Boundary terms in a cluster bound for the Hubbard model on the two-leg ladder at n = 5/8

Spin-½ electrons move on an infinite one-dimensional lattice with sites A and B in each cell. Each cell's bonds, with the far end's cell offset in brackets, are of two types:
  α (legs): A–A(1), B–B(1), with t = 1
  β (rungs): A–B, with t = 0.5
Each site has three bonds.

  H = −Σ_bonds t T_ij + Σ_sites U d_i,

with T_ij = Σ_σ (c†_iσ c_jσ + h.c.), n_i = n_i↑ + n_i↓ and d_i = n_i↑ n_i↓. Here U = 12. There are n = 5/8 electrons per site, or 5/4 per cell, and e is the ground-state energy per site.

Take the cluster A0 B0 A1 B1 A2, with sites numbered 1 to 5 in that order. Sites are named by position, so B1 is site B of cell 1. Which equalities between the means of equivalent operators raise its lower bound on e most, once the weights of H's own terms are optimized?

Bounds are rounded outwards (lower ones down, upper ones up). Gaps and percentages come from the printed numbers.

Averaging a ground state over the lattice's symmetries keeps its energy and gives equivalent terms equal means. All sites are equivalent. So if a cluster operator h has the same total coefficient, for each type of term, as one cell of H − μ Σ n_i, then 2e − 1.25μ = ⟨h⟩, which is at least the lowest level λ of h over all sectors of particle number and Sᶻ. Each bound has its own best μ, and a cluster's means refer to a mixture of the lowest states of h with the right density. The cluster has the bonds α 13 24 35, β 12 34. Equal weights give
  h = −(2/3)(T_13 + T_24 + T_35) − 0.25(T_12 + T_34) + 4.8(d_1 + d_2 + d_3 + d_4 + d_5) − μ[0.4(n_1 + n_2 + n_3 + n_4 + n_5)],
and e ≥ −0.9460 at μ ≈ 0.83. The largest sector has 100 states. Some of the means that should agree are (uncertified)
  d_1 0.008, d_2 0.008, d_3 0.027, d_4 0.007, d_5 0.006;
  T_12 0.382, T_34 0.289;
  n_1 0.644, n_2 0.588, n_3 0.633, n_4 0.586, n_5 0.674.
The optimized weights, at μ = 0.25, round to
  h = −1.04 T_13 − 0.07 T_24 − 0.89 T_35 − 0.21 T_12 − 0.29 T_34 + 5.86 d_1 + 0.8 d_2 + 12.43 d_3 + 0.83 d_4 + 4.08 d_5 − 0.08 n_1 − 0.06 n_2 − 0.28 n_3 − 0.1 n_4 + 0.02 n_5.
With 0, 1, 2, … electrons the lowest levels are about 0.00, −1.57, −2.07, −2.127, −2.127, −1.53, −0.79, 0.23, 4.39, 10.58, 23.00. The proved minimum gives e ≥ [−2.1273 + 0.25 × 1.25]/2 = −0.9074. A separate certificate, not shown, has less rounded coefficients, and its own minimum over all particle numbers gives −0.9073.

Upper bounds come from trial states. Uncorrelated sites, filled at random so as to minimize just the on-site terms, have energy 0. A Hartree–Fock state (local spins up to 0.31, a net spin of 0.31 per site) gives e ≤ −0.6098. Matrix-product states of bond dimension 16, 40 and 100 give e ≤ −0.6798, −0.7033 and −0.7163. A gap is the distance from a lower bound to −0.7163, relative to the energy 0.7163 gained over the uncorrelated sites.

If operators F and G are equivalent in the lattice, a multiple of F − G may be added to h, and the best one forces ⟨F⟩ = ⟨G⟩. We write S_i for the spin at i, X_ij = Σ_σ (c†_iσ c_jσ + h.c.) n_i,−σ, Y_ij = Σ_σ (c†_iσ c_jσ + h.c.)(n_i,−σ − n_j,−σ)² and S_ij = ½ c†_i σ c_j + h.c. (σ being the Pauli matrices). For the five types of operator whose means disagree most, among simple ones on up to three orbitals, imposing just the most violated relation gives
  T_14 − T_45, with mean 0.326: e ≥ −0.8995;
  n_2 T_14 − n_3 T_45, with mean 0.259: e ≥ −0.8967;
  n_5 T_14 − n_1 T_45, with mean 0.247: e ≥ −0.9011;
  S_5·S_34 − S_4·S_12, with mean 0.155: e ≥ −0.8921;
  S_4·S_35 − S_1·S_24, with mean 0.136: e ≥ −0.9022.
Each step below makes such trials and keeps the best, reoptimizing all coefficients. An arrow is a translation, and ~ another symmetry.
step | F | G | their sites | ⟨F⟩, ⟨G⟩ before | both after | lower bound | its rise as a share of the starting gap
1 | S_5·S_34 | S_4·S_12 | A2 A1 B1 ~ B1 A0 B0 | −0.039, −0.194 | −0.075 | −0.8921 | 8.0%
2 | Y_35 | Y_24 | A1 A2 ~ B0 B1 | 0.309, 0.236 | 0.303 | −0.8877 | 2.3%
3 | S_1·S_34 | S_3·S_12 | A0 A1 B1 ~ A1 A0 B0 | −0.057, −0.120 | −0.084 | −0.8852 | 1.3%
4 | T_14 | T_45 | A0 B1 ~ B1 A2 | 0.287, 0.153 | 0.228 | −0.8833 | 1.0%
5 | S_1·S_23 | S_3·S_45 | A0 B0 A1 → A1 B1 A2 | −0.042, −0.081 | −0.056 | −0.8816 | 0.9%
6 | S_5·S_23 | S_2·S_45 | A2 B0 A1 ~ B0 B1 A2 | −0.051, −0.096 | −0.065 | −0.8801 | 0.8%
7 | X_43 | X_34 | B1 A1 ~ A1 B1 | 0.046, 0.019 | 0.029 | −0.8784 | 0.9%
8 | X_23 | X_41 | B0 A1 ~ B1 A0 | 0.051, 0.026 | 0.037 | −0.8770 | 0.7%
9 | n_2 T_34 | n_5 T_34 | B0 A1 B1 ~ A2 A1 B1 | 0.109, 0.081 | 0.099 | −0.8764 | 0.3%

At step 2 the largest mismatch, 0.120 between n_4 T_23 and n_3 T_45, would have gained 0.0023, against 0.0044 for the one kept.

Optimizing the weights of H's terms imposes 11 relations and gives −0.9073. Whole families, with P_ij = c†_i↑ c†_i↓ c_j↓ c_j↑ + h.c. and R_kij = c†_k↑ c†_k↓ (c_i↓ c_j↑ + c_j↓ c_i↑) + h.c., add to that:
family | more relations | lower bound | share of that gap closed
+ S_k·S_ij | 17 | −0.8846 | 12%
+ n_k T_ij | 17 | −0.8881 | 10%
+ X_ij | 15 | −0.8918 | 8.1%
+ R_kij | 17 | −0.8930 | 7.5%
+ n_k S_i·S_j | 17 | −0.8944 | 6.8%
+ Y_ij | 5 | −0.8972 | 5.3%
+ S_i·S_j | 5 | −0.8976 | 5.1%
+ T_ij | 2 | −0.8995 | 4.1%
+ n_i n_j | 5 | −0.9016 | 3.0%
+ n_i d_j | 15 | −0.9017 | 2.9%
+ d_k T_ij | 17 | −0.9019 | 2.8%
+ n_k n_i n_j | 5 | −0.9020 | 2.8%
+ P_ij | 5 | −0.9033 | 2.1%
+ d_k S_i·S_j | 17 | −0.9067 | 0.3%
+ the families on up to two orbitals together | 57 | −0.8862 | 11%
The first eight families' largest mismatches at the optimized weights are S_5·S_34 −0.039 against S_4·S_12 −0.194; n_2 T_14 0.256 against n_3 T_45 −0.003; X_41 0.111 against X_54 0.026; R_214 0.096 against R_345 0.035; n_1 S_4·S_5 0.025 against n_5 S_1·S_4 −0.045; Y_14 0.163 against Y_45 0.055; S_4·S_5 0.038 against S_1·S_4 −0.083; T_14 0.449 against T_45 0.123.
The family d_i d_j, with five relations, gains next to nothing alone and has no row.

Result: −0.8764 ≤ e ≤ −0.7163, a gap of 22%. The lower bound comes from step 9, by a separate certificate that is not shown. The best mean-field energy found, −0.6098, is too high by 0.1065 to 0.2666.